Boundary terms in a cluster bound for the periodic Anderson model on the square lattice with flux π at n = 3/2

Spin-½ electrons move on an infinite two-dimensional lattice with sites A and B in each cell. Each site i also has a second orbital, labelled i′. Each cell's bonds, with the far end's cell offset in brackets, are of two types:
  α: A–B, B–A(1,0), with t = 1
  β: A–A(0,1), with t = 1; B–B(0,1), with t = −1
Each site has four bonds.

  H = −Σ_bonds t T_ij + Σ_sites [U₂ d_i′ + ε′ n_i′ − v T_ii′],

with T_ij = Σ_σ (c†_iσ c_jσ + h.c.), n_i = n_i↑ + n_i↓ and d_i = n_i↑ n_i↓. Here U₂ = 4, ε′ = −2 and v = 0.5. There are n = 3/2 electrons per site, or 3 per cell, and e is the ground-state energy per site.

Take the cluster A00 B00 A01, with sites numbered 1 to 3 in that order. Sites are named by position, so B10 is site B of cell (1,0). Which equalities between the means of equivalent operators raise its lower bound on e most, once the weights of H's own terms are optimized?

Bounds are rounded outwards (lower ones down, upper ones up). Gaps and percentages come from the printed numbers.

Averaging a ground state over the lattice's symmetries keeps its energy and gives equivalent terms equal means. All sites are equivalent. Symmetries may change signs of c, so within a type a hopping on a bond of opposite t counts with a minus sign. So if a cluster operator h has the same total coefficient, for each type of term, as one cell of H − μ Σ (n_i + n_i′), then 2e − 3μ = ⟨h⟩, which is at least the lowest level λ of h over all sectors of particle number and Sᶻ. Each bound has its own best μ, and a cluster's means refer to a mixture of the lowest states of h with the right density. The cluster has the bonds α 12, β 13. Equal weights give
  h = −(1/3)(T_11′ + T_22′ + T_33′) − 2(T_12 + T_13) + (8/3)(d_1′ + d_2′ + d_3′) − (4/3)(n_1′ + n_2′ + n_3′) − μ[(2/3)(n_1 + n_1′ + n_2 + n_2′ + n_3 + n_3′)],
and e ≥ −4.5852 at μ ≈ −1.88. The largest sector has 400 states. Some of the means that should agree are (uncertified)
  n_1′ 0.738, n_2′ 0.865, n_3′ 0.865;
  T_11′ 0.298, T_22′ 0.384, T_33′ 0.384;
  n_1 0.986, n_2 0.523, n_3 0.523.
The optimized weights, at μ = −1.86, round to
  h = −0.74 T_11′ − 0.13 T_22′ − 0.13 T_33′ − 2 T_12 − 2 T_13 + 6.8 d_1′ + 0.6 d_2′ + 0.6 d_3′ − 0.21 n_1′ − 0.03 n_2′ − 0.04 n_3′ + 2.56 n_1 + 0.58 n_2 + 0.58 n_3.
With 0, 1, 2, … electrons the lowest levels are about 0.00, −1.57, −3.13, −3.21, −3.269, −3.270, −2.85, −2.33, −1.65, −0.95, 3.26, 8.10, 14.88. The proved minimum gives e ≥ [−3.2700 − 1.86 × 3]/2 = −4.4250. A separate certificate, not shown, has less rounded coefficients, and its own minimum over all particle numbers gives −4.4248.

Upper bounds come from trial states. Uncorrelated sites, filled at random so as to minimize just the on-site terms, have energy about −2.2661. A Hartree–Fock state (local spins up to 0.41 per orbital, a net spin of 0.36 per site) gives e ≤ −3.3545. Separate strips holding 3/4 of the bonds, in matrix-product states of bond dimension 50, give e ≤ −3.1728. A gap is the distance from a lower bound to −3.3545, relative to the energy −2.2661 + 3.3545 = 1.0884 gained over the uncorrelated sites.

If operators F and G are equivalent in the lattice, a multiple of F − G may be added to h, and the best one forces ⟨F⟩ = ⟨G⟩. The sign changes can also make a mean vanish. Such operators are left out here, although forcing them to zero may gain more than any of these relations. We write S_i for the spin at i, X_ij = Σ_σ (c†_iσ c_jσ + h.c.) n_i,−σ, S_ij = ½ c†_i σ c_j + h.c. (σ being the Pauli matrices) and R_kij = c†_k↑ c†_k↓ (c_i↓ c_j↑ + c_j↓ c_i↑) + h.c. For the five types of operator whose means disagree most, among simple ones on up to three orbitals, imposing just the most violated relation gives
  n_2′ T_23 + n_3′ T_23, with mean 2.102: e ≥ −4.1619;
  X_23 + X_32, with mean 0.840: e ≥ −4.2216;
  −n_3 T_2′3′ − n_2 T_2′3′, with mean 0.566: e ≥ −4.4219;
  −n_3 T_23′ − n_2 T_2′3, with mean 0.318: e ≥ −4.4078;
  R_22′3 + R_323′, with mean 0.228: e ≥ −4.3911.
Each step below makes such trials and keeps the best, reoptimizing all coefficients. An arrow is a translation, and ~ another symmetry.
step | F | G | their sites | ⟨F⟩, ⟨G⟩ before | both after | lower bound | its rise as a share of the starting gap
1 | n_2′ T_23 | −n_3′ T_23 | B00 A01 ~ A01 B00 | 1.051, −1.051 | −0.00001 | −4.1619 | 25%
2 | −n_3 T_23′ | n_2 T_2′3 | A01 B00 ~ B00 A01 | 0.259, −0.259 | 0.00002 | −4.1436 | 1.7%
3 | n_1 n_3 n_3′ | n_1 n_1′ n_3 | A00 A01 ~ A00 A01 | 0.407, 0.207 | 0.421 | −4.1343 | 0.9%
4 | −S_3·S_23′ | S_2·S_2′3 | A01 B00 ~ B00 A01 | 0.056, −0.056 | −0.003 | −4.1212 | 1.2%
5 | n_1′ n_2 n_2′ | n_1 n_1′ n_2′ | A00 B00 ~ A00 B00 | 0.498, 0.392 | 0.394 | −4.1149 | 0.6%
6 | S_2′·S_1′2 | S_1′·S_12′ | B00 A00 ~ A00 B00 | 0.144, 0.061 | 0.062 | −4.1126 | 0.2%
7 | n_1′ n_3 n_3′ | n_1 n_1′ n_3′ | A00 A01 ~ A00 A01 | 0.409, 0.342 | 0.345 | −4.1105 | 0.2%
8 | n_2 n_2′ | n_1 n_1′ | B00 ~ A00 | 0.594, 0.540 | 0.558 | −4.1041 | 0.6%
9 | −n_3 T_2′3′ | n_2 T_2′3′ | A01 B00 ~ B00 A01 | 0.113, −0.118 | −0.003 | −4.1032 | 0.1%
10 | S_2′·S_23 | −S_3′·S_23 | B00 A01 ~ A01 B00 | 0.042, −0.034 | −0.004 | −4.1018 | 0.1%
11 | X_2′3 | −X_3′2 | B00 A01 ~ A01 B00 | 0.028, −0.028 | −0.001 | −4.0996 | 0.2%
12 | T_1′3 | T_13′ | A00 A01 ~ A00 A01 | 0.279, 0.189 | 0.197 | −4.0991 | 0.05%

Optimizing the weights of H's terms imposes 8 relations and gives −4.4248. Whole families (on any orbitals, primed or not), with P_ij = c†_i↑ c†_i↓ c_j↓ c_j↑ + h.c. and Y_ij = Σ_σ (c†_iσ c_jσ + h.c.)(n_i,−σ − n_j,−σ)², add to that:
family | more relations | lower bound | share of that gap closed
+ n_k T_ij | 18 | −4.1349 | 27%
+ X_ij | 16 | −4.2054 | 20%
+ R_kij | 18 | −4.3805 | 4.1%
+ S_k·S_ij | 18 | −4.3840 | 3.8%
+ d_k T_ij | 18 | −4.4068 | 1.7%
+ n_k S_i·S_j | 18 | −4.4227 | 0.2%
+ T_ij | 3 | −4.4228 | 0.2%
+ d_k S_i·S_j | 18 | −4.4240 | 0.1%
+ the families on up to two orbitals together | 62 | −4.1455 | 26%
The single families' largest mismatches at the optimized weights are n_2′ T_23 1.051 against −n_3′ T_23 −1.051; X_23 0.420 against −X_32 −0.420; R_22′3 0.114 against −R_323′ −0.114; S_2′·S_23′ 0.108 against −S_3′·S_2′3 −0.108; −d_3 T_2′3′ 0.049 against d_2 T_2′3′ −0.049; n_1′ S_1·S_2′ −0.003 against n_2′ S_1′·S_2 −0.010; −T_2′3 0.068 against T_23′ −0.068; d_1 S_1′·S_2′ 0.004 against d_2 S_1′·S_2′ 0.003.
The families d_i d_j, n_i d_j, Y_ij, P_ij, S_i·S_j, n_i n_j, n_k n_i n_j and d_i, with 49 relations in all, gain next to nothing alone and have no row.

Result: −4.0991 ≤ e ≤ −3.3545, a gap of 68%. The lower bound comes from step 12, by a separate certificate that is not shown.